Young-diagram inequalities for the SU(3) double sawtooth chain

For each n ∈ ℤ, the sites aₙ, bₙ and cₙ have three states (colours), P swaps two sites, and

H = Σₙ [P(aₙ, bₙ) + P(aₙ, cₙ) + P(bₙ, aₙ₊₁) + P(cₙ, aₙ₊₁) + P(aₙ, aₙ₊₁)].

Bound the ground-state energy per cell, e, in exact rationals.

Bounds and percentage ranges are rounded outwards (lower ends down, upper ends up). The gap and percentages come from the printed bounds.

Averaged over n, let x = ⟨P(aₙ, bₙ) + P(aₙ, cₙ) + P(bₙ, aₙ₊₁) + P(cₙ, aₙ₊₁)⟩/4 and y = ⟨P(aₙ, aₙ₊₁)⟩, so that e = 4x + y. A block here is two groups of sites, with one coupling inside each and one between them. The sum P(A) of all swaps in a group equals Σ(column − row) over the boxes of its Young diagram, which has at most three rows and is written by row lengths. The swaps across are P(A; B) = P(A ∪ B) − P(A) − P(B), and α⊗β → γ gives the diagrams of A, B and A ∪ B. A block's lowest level, averaged over its images under the lattice's symmetries, is a linear inequality on the means, and a linear program combines these.

Single bonds give x ≥ −1 and y ≥ −1, so e ≥ −4 − 1 = −5. Such blocks of three gain nothing in x and y alone.

Blocks of four sites:
- P(a₁, a₂; b₁, c₁) is least for [11]⊗[2] → [211], at −2 + 1 − 1 = −2, tied with [2]⊗[11] → [211] and [2]⊗[2] → [22], so x ≥ −1/2 (the last optimum had −1).
- P(a₁, b₁, a₃; a₂) is least for [21]⊗[1] → [211], at −2 − 0 = −2, so x + 2y ≥ −2 (was −3).
Then e = (7/2)x + (1/2)(x + 2y) ≥ −7/4 − 1 = −11/4 = −2.75. An optimal point is x = −1/2, y = −3/4.

Blocks of five sites:
- P(a₁, b₁, c₁, a₃; a₂) is least for [22]⊗[1] → [221], at −2 − 0 = −2, tied with [31]⊗[1] → [311], so x + y ≥ −1 (was −5/4).
Then e = 3x + (x + y) ≥ −3/2 − 1 = −5/2 = −2.5. An optimal point is x = −1/2, y = −1/2.

Blocks of six sites:
- P(a₁, b₁, c₁, b₂, c₂; a₂) is least for [32]⊗[1] → [321], at 0 − 2 = −2, tied with [41]⊗[1] → [411], so 4x + y ≥ −2 (was −5/2).
Then e = (4x + y) ≥ −2. An optimal point is x = −2/5, y = −2/5.

All two-group blocks of up to six among seven consecutive sites (ordered a₁, b₁, c₁, a₂, …), with 9 unknowns, stay at −2.

From above, take products of antisymmetrized blocks. A swap is −1 inside one, and between blocks its mean is the chance of equal colours. Periods of 1, 2, 3 and 4 cells were searched.
- Single sites, repeated every two cells: give colour 1 to a₁, colour 2 to b₁, c₁, b₂, c₂ and colour 3 to a₂. Then x = 0 and y = 0, so e ≤ 0.
- Pairs, repeated every four cells: antisymmetrize a₂b₂ in colours {1, 2}, c₂a₃ in colours {1, 3}, a₄b₄ in colours {1, 3} and c₄a₅ in colours {1, 2}; give colour 2 to b₃, c₃ and colour 3 to b₁, c₁. Then x = (8×0 − 4×1 + 4×1/4)/16 = −3/16 and y = (2×1/2 + 2×1/4)/4 = 3/8, so e ≤ −3/8 = −0.375.
- Up to three sites, repeated every cell: antisymmetrize a₁b₁c₁ in a singlet. Then x = (−2×1 + 2×1/3)/4 = −1/3 and y = 1/3, so e ≤ −1.

Numerically, weighted clusters of 9 sites certify e ≥ −1.817 (2 s for the best cluster tried), and a matrix-product state of bond dimension 32 certifies e ≤ −1.702 (4 s). The gap between the rational bounds −2 and −1 is 1.00, about 30% of the best upper bound's depth below the infinite-temperature energy of 5/3. By the numerical bounds, the rational lower bound's own error is 18 to 30% of that gap.

The matrix-product state has x = −0.444 and y = 0.074 (uncertified).

With coupling J on the y bonds, e = 4x + Jy. Other blocks then matter too:
- P(a₁, b₁, c₁, b₂, a₃; a₂) is least for [32]⊗[1] → [321], at 0 − 2 = −2, tied with [41]⊗[1] → [411], so 3x + 2y ≥ −2.

J | optimal x, y | e ≥
0 to 1 | −1/2, 0 | −2
1 to 8/3 | −2/5, −2/5 | −8/5 − (2/5)J
8/3 to 4 | 0, −1 | −J